Frustrating spins 1/2 on a closed ladder of 4 rungs with crossed diagonals

All 8 sites have spin s = 1/2. H = Σ J Sᵢ·Sⱼ over 20 bonds:
J = 4 on 1–6, 1–8, 2–5, 2–7, 3–6, 3–8, 4–5, 4–7
J = 1 on 1–2, 1–4, 2–3, 3–4, 5–6, 5–8, 6–7, 7–8
J = x on 1–5, 2–6, 3–7, 4–8
As x rises from 0, bound the first point x* at which the ground state's total spin changes.

Bounds are rounded outwards (lower ones down, upper ones up), and the intercepts and slopes of the states' lines are rounded up.

Write H = A + xB. For x ≤ 0, Lieb–Mattis applies to the sublattices {1,3,5,7} and {2,4,6,8}, of spins 4×1/2 = 2 and 4×1/2 = 2, so S = 0. Let E be the lowest energy with S = 0, and F that of the other 4 sectors. Certified diagonalization (<0.1 s) gives, at x = 0:
S | multiplets | energy ≥ | slope ⟨B⟩ ≤
0 | 14 | −16.700 | 0.605
1 | 28 | −13.521 | 0.831
2 | 20 | −8.179 | 0.802
3 | 7 | −0.001 | 1.001
The one sector left out has energy ≥ 9.999.

Split B into solvable pieces:
  S₁·S₅ ≥ −(1/2)×(1/2 + 1) = −0.75; likewise S₂·S₆, S₃·S₇ and S₄·S₈
So B ≥ −4×0.75 = −3. By Weyl, F ≥ −13.521 − 3x while E's state at x = 0 gives E ≤ −16.699 + 0.605x, so x* ≥ 3.178/3.605 ≥ 0.881.

E and F are concave, so they lie above their chords and below their states' lines ⟨A⟩ + x⟨B⟩. The spin holds while one of E's lines is under F's chords, and has changed once one of F's lines is under E's chords.
x = 2: E ≥ −16.051 with line −15.868 − 0.091x, and F ≥ −12.122 (S = 1) with line −10.503 − 0.809x.
  [0, 2] is safe: at worst, at 0, −16.699 < −13.521.

So S = 0 for every x up to 2, and x* is larger, if it exists. Classical spins start to cant near 2.00. Further diagonalization finds a ground state with S = 0 at x = 3, 5 and 10.